Closed-form bounds for a C₂₃H₁₇ radical with four hexagons in the Hubbard model

The molecule is C₂₃H₁₇, with the SMILES [CH](c1ccccc1)c1cccc(-c2ccc3ccccc3c2)c1. Its 23 carbons, numbered in that order, have one π orbital each, and the 26 bonds are 1–2–…–7, 8–9–…–22, 1–8, 2–7, 8–23, 12–23, 13–22 and 16–21. The Hamiltonian is H = −t Σ hᵢⱼ + U Σ nᵢ↑nᵢ↓, where hᵢⱼ = Σσ (c†ᵢσ cⱼσ + h.c.) hops along a bond. Here t = 1 and U = 3, so energies are in units of t.

We bracket E₀, the lowest energy of this finite lattice model with 23 π electrons, from the bond graph and its spectrum. Working figures are rounded, while bounds come from interval arithmetic.

Bounds are rounded outwards (lower ones down, upper ones up), and working figures to the nearest. Gaps and percentages come from the printed bounds.

The graph is bipartite, with the 12 atoms 1, 3, 5, 7, 9, 11, 13, 15, 17, 19, 21 and 23 on one sublattice and 11 on the other, so by Lieb's theorem the ground state has spin 1/2. Its adjacency matrix A has one zero eigenvalue, and the others are ±x, where y = x² solves y¹¹ − 26y¹⁰ + 290y⁹ − … − 360 = 0. So x = 2.3976, 2.2321, 2.0599, 1.7223, 1.4142, 1.3086, 1.1659, 1 (twice), 0.8158 and 0.5677. Dropping the repulsion gives E₀ ≥ −2Σx ≥ −31.369.

Langer and Mattis's bound splits H − 17.25 by spin, into two copies of Tσ + 0.75Σsᵢ(nᵢσ − ½), where Tσ is one spin's hopping and sᵢ = 2nᵢ,−σ − 1 = ±1 is conserved. With s the diagonal matrix of those signs, each is at least −½tr√(A² + 0.5625 − 0.75(As + sA)). Changing sign on one sublattice reverses only the last term, so by concavity it can be dropped:
E₀ ≥ 17.25 − tr√(A² + 0.5625) ≈ 17.25 − 2(2.5122 + 2.3547 + 2.1922 + 1.8785 + 1.6008 + 1.5083 + 1.3863 + 2×1.2500 + 1.1082 + 0.9406) − 0.75 = −19.4636, and the certified bound is E₀ ≥ −19.464.

Counting closed walks avoids the eigenvalues. From tr A² = 52, Jensen's inequality gives E₀ ≥ 17.25 − 23√(52/23 + 0.5625) ≥ −21.397. The graph has 26 bonds, 35 two-bond paths, 46 three-bond paths, six three-armed stars and four 6-cycles, so tr A⁴ = 2×26 + 4×35 = 192 and tr A⁶ = 2×26 + 12×35 + 6×46 + 12×6 + 12×4 = 868. The Gauss rule with these moments of y = x² has nodes at the roots of 428y² − 2495y + 2068, 1.00061 and 4.82883, with weights 15.42834 and 7.57166. It can only overestimate √(y + 0.5625), whose fourth derivative is negative, so E₀ ≥ −19.621, which recovers 92% of the 1.933 that Jensen lost.

For upper bounds, let the two spins fill the negative levels of −A with opposite staggered potentials ±Δ. At Δ = 0.8, with ω = √(x² + Δ²), each eigenvalue ±x contributes −x²/ω to the hopping energy and Δ/ω to the total staggered moment.

x | eigenvalues | ω | x²/ω | Δ/ω
2.3976 | 2 | 2.5275 | 2.2744 | 0.3165
2.2321 | 2 | 2.3711 | 2.1012 | 0.3374
2.0599 | 2 | 2.2098 | 1.9202 | 0.3620
1.7223 | 2 | 1.8990 | 1.5620 | 0.4213
1.4142 | 2 | 1.6248 | 1.2309 | 0.4924
1.3086 | 2 | 1.5338 | 1.1165 | 0.5216
1.1659 | 2 | 1.4140 | 0.9613 | 0.5658
1.0000 | 4 | 1.2806 | 0.7809 | 0.6247
0.8158 | 2 | 1.1426 | 0.5825 | 0.7002
0.5677 | 2 | 0.9810 | 0.3285 | 0.8155
0.0000 | 1 | 0.8000 | 0.0000 | 1.0000

The hopping energy is −27.2786, and the moment per atom is m = 0.54627. Each atom's double occupancy is (1 − mᵢ²)/4, and uneven moments only lower the total, so this spin-density wave's repulsion is at most 17.25(1 − m²) ≈ 12.1024, and E₀ ≤ −15.176. A self-consistent unrestricted determinant reaches −15.226, with |n↑ − n↓| = 0.68 (1), 0.61 (22, 23), 0.60 (9), 0.59 (3, 7, 11, 15, 17, 20), 0.58 (14), 0.57 (5, 10, 18, 19), 0.56 (4, 6), 0.49 (12, 13), 0.47 (2, 8) and 0.46 (16, 21) on the atoms in brackets.

A product of singlets puts the six-electron ground state on the hexagons {2, 3, 4, 5, 6, 7}, {8, 9, 10, 11, 12, 23} and {13, 14, 15, 16, 21, 22} (at most −4.4333 each) and the two-electron one on 17–18 and 19–20 (1.5 − √6.25 = −1.0000 each), and leaves one electron on atom 1. The other six bonds average to zero, so E₀ ≤ −15.299.

With the product of singlets, −19.464 ≤ E₀ ≤ −15.299, a gap of 27% of that state's binding energy from separate atoms. Redoing the closed-form constructions at other U gives:

U | E₀ ≥ | ≤ spin-density wave | ≤ product of singlets | gap to the best of these
0.5 | −28.763 | −28.498 | −25.356 | 0.93%
1 | −26.436 | −25.635 | −22.926 | 3.1%
2 | −22.538 | −19.973 | −18.700 | 13%
4 | −17.018 | −11.999 | −12.662 | 34%
8 | −10.992 | −6.360 | −7.088 | 55%
16 | −6.170 | −3.231 | −3.673 | 68%